27 spin-polarized electrons on Haldane's sphere at 2l = 42 with V₁ and V₃ repulsion

N = 27 spin-polarized electrons share the 43 orbitals of one Landau level on a sphere, a finite shell with l = 21. That is the value 2l = (5/3) N − 3 of the Read–Rezayi ν = 3/5 state. With n_m the number of pairs of angular momentum 2l − m (m odd), and Haldane's pseudopotentials V_m as coefficients,
H = n₁ + 0.75 n₃.
Bound the ground-state energy E.

Bounds are rounded outwards (lower ones down, upper ones up), and the certificate's constant down. Gaps come from the printed numbers.

The 21 numbers n_m ≥ 0 sum to 351. Spread evenly over the pair states they give 55.29, the mean energy of all 2.6×10¹¹ states. The occupations 0111111100000001111111111111000000011111110 of the L_z orbitals give E ≤ 48.76. An unrestricted determinant (0.4 s) gives E ≤ 48.27. Gaps to the best upper bound are given as shares of the 7.02 gained below that mean.

Minimizing ⟨H⟩ over mean n_m, under conditions that every state obeys, bounds E from below. The rank-k density multipole has the square G_k = 27 + 2 Σ R_k(m) n_m ≥ 0, where the 6j symbol in R_k(m) = 43(−1)^m{21 21 42−m; 21 21 k} makes it a polynomial in x = (42 − m)(43 − m)/924 − 1: R₁ = x, R₂ = (924 x² + x − 308)/615. The 16 holes form h_m = n_m − (11/43) w_m ≥ 0 pairs in a channel of w_m states, so n₁ ≥ 913/43, n₃ ≥ 869/43, n₅ ≥ 825/43 and so on.
The G_k with k ≤ 3 leave the bound at the trivial 0.
With G₁, …, G₄ alone, the minimum 19.79 has n₁ ≈ 19.80, n₅ ≈ 127.43, n₁₇ ≈ 60.55, n₁₉ ≈ 107.17 and n₄₁ ≈ 36.05, where R₄ ≈ 0.030, −0.331, 0.084, −0.114, 0.978 and G₁ = G₂ = G₃ = G₄ = 0. Dually, with rounded multipliers, every V_m ≥ 0.1222 + 0.4224 R₁ + 0.5557 R₂ + 0.4951 R₃ + 0.2410 R₄, and Σ R_k n_m ≥ −13.5, so E ≥ 351·0.1222 − 13.5·1.7142 ≥ 19.75.
With G₁, …, G₅ alone, the minimum 26.30 has n₁ ≈ 26.31, n₅ ≈ 106.87, n₁₅ ≈ 131.16, n₁₇ ≈ 5.48, n₂₉ ≈ 57.17 and n₃₁ ≈ 24.01, where R₅ ≈ −0.213, 0.023, −0.287, −0.349, 0.400, 0.265 and G₁ = G₂ = G₃ = G₄ = G₅ = 0. Dually, again with rounded multipliers, every V_m ≥ 0.1471 + 0.4156 R₁ + 0.5532 R₂ + 0.5038 R₃ + 0.3022 R₄ + 0.1039 R₅, so E ≥ 351·0.1471 − 13.5·1.8787 ≥ 26.26.
With G₁, …, G₆ alone, the minimum 26.80 has n₁ ≈ 26.80, n₅ ≈ 104.61, n₁₃ ≈ 22.85, n₁₅ ≈ 107.35, n₂₇ ≈ 53.29, n₂₉ ≈ 26.23 and n₄₁ ≈ 9.87, where R₆ ≈ −0.375, 0.301, −0.299, −0.129, −0.248, −0.397, 0.955 and G₁ = G₂ = G₃ = G₄ = G₅ = G₆ = 0.
With G₁, …, G₁₀ alone, the minimum 28.96 has n₁ ≈ 28.97, n₅ ≈ 92.23, n₉ ≈ 0.0660, n₁₁ ≈ 71.05, n₁₉ ≈ 89.53, n₂₁ ≈ 9.33, n₂₉ ≈ 33.19, n₃₁ ≈ 14.63 and n₄₁ ≈ 11.99, where R₁₀ ≈ −0.320, −0.283, 0.213, −0.137, 0.125, −0.167, 0.309, 0.079, 0.881 and G₁ = G₂ = G₃ = G₄ = G₅ = G₈ = G₉ = G₁₀ = 0.
Each row gives the bound, and the multipole that its minimum violates most, both from unrounded n_m.
conditions | E ≥ | gap | worst multipole | time
G_k, k ≤ 3 | 0.00 | 688% | G₄ = −221 | 1 ms
G_k, k ≤ 4 | 19.79 | 406% | G₅ = −146 | 2 ms
G_k, k ≤ 5 | 26.30 | 313% | G₉ = −126 | 3 ms
G_k, k ≤ 6 | 26.80 | 306% | G₉ = −162 | 3 ms
G_k, k ≤ 8 | 26.80 | 306% | G₉ = −162 | 4 ms
G_k, k ≤ 10 | 28.96 | 275% | G₁₁ = −139 | 6 ms
G_k, k ≤ 12 | 35.20 | 186% | G₁₉ = −53 | 9 ms
G_k, k ≤ 16 | 35.44 | 183% | G₁₇ = −45 | 30 ms
G_k, k ≤ 20 | 37.01 | 160% | G₂₁ = −16 | 60 ms
G_k, k ≤ 28 | 37.38 | 155% | all ≥ 0 | 70 ms
all G_k, holes | 40.06 | 117% | all ≥ 0 | 0.3 s

A rounded certificate for the full linear program subtracts
0.2262 G₁ + 0.2685 G₂ + 0.2178 G₃ + 0.1221 G₄ + 0.0361 G₅ + 0.0102 G₈ + 0.0195 G₉ + 0.0112 G₁₀ + 0.0188 G₁₇ + 0.0427 G₁₈ + 0.0488 G₁₉ + 0.0413 G₂₀ + 0.0207 G₂₁ + 0.0024 G₃₅ + 0.3734 h₃ + 0.0054 h₁₃ + 0.0125 h₂₅ + 0.0067 h₂₇ + 0.0022 h₃₁ + 0.0026 h₄₁
from H, leaving the constant −21.52246 and pair energies ≥ 0.17538. So E ≥ 351·0.17538 − 21.52246 ≥ 40.03. The best trial state's excess of 8.24 over that sits, by unrounded values, in h₃ (25%), G₅ (13%), G₄ (13%), G₃ (10%), G₂ (7%) and G₁₉ (6%), with the other 26% in smaller terms. The unrounded certificate, which isn't printed, proves the stronger 40.06.

For cubic O, O†O + OO† has no three-body part, so it constrains the n_m too. Its positivity for O = a†a†a† (T1: 59 blocks up to 7×7, 0.2 s) gives 40.66 (gap 108%). Adding O = a†a†a (T2: 63 blocks up to 21×21, 0.6 s) gives 44.26 (gap 57%). In all, 44.26 ≤ E ≤ 48.27, with the lower bound from the run with T2, whose own certificate isn't printed.

The mean n_m for m ≤ 19 at each optimum, and the structure factor from all the unrounded n_m (uncertified):
m | x | spread evenly | linear program | + T1, T2 | best trial
1 | 0.86 | 32.26 | 24.91 | 26.99 | 28.92
3 | 0.69 | 30.71 | 20.21 | 23.04 | 25.79
5 | 0.52 | 29.15 | 54.38 | 42.21 | 30.44
7 | 0.36 | 27.60 | 25.61 | 28.03 | 30.98
9 | 0.21 | 26.04 | 21.85 | 26.64 | 29.44
11 | 0.07 | 24.49 | 17.43 | 22.06 | 26.11
13 | −0.06 | 22.93 | 15.09 | 18.14 | 22.22
15 | −0.18 | 21.38 | 29.11 | 20.37 | 19.51
17 | −0.30 | 19.82 | 20.59 | 22.86 | 18.09
19 | −0.40 | 18.27 | 27.09 | 20.77 | 17.25
G_k/27 for k = 1, …, 12, linear program: 0, 0, 0, 0, 0, 1.85, 1.36, 0, 0, 0, 0.27, 0.74.
+ T1, T2: 0.01, 0.04, 0.09, 0.16, 0.41, 1.43, 0.52, 0.30, 0.20, 0.24, 0.35, 0.47.
Best trial: 0.03, 0.08, 0.14, 0.31, 1.06, 0.43, 0.33, 0.35, 0.39, 0.41, 0.44, 0.48.

Adding ⟨H⟩ ≤ 48.27 and extremizing each quantity proves that every ground state has 22.27 ≤ ⟨n₁⟩ ≤ 32.27, 20.21 ≤ ⟨n₃⟩ ≤ 34.67, 0.82 ≤ ⟨G₅⟩ ≤ 43.66 and G₁ ≤ 16.1. As L(L + 1) = 462 G₁, its angular momentum is L ≤ 85, out of a possible 216.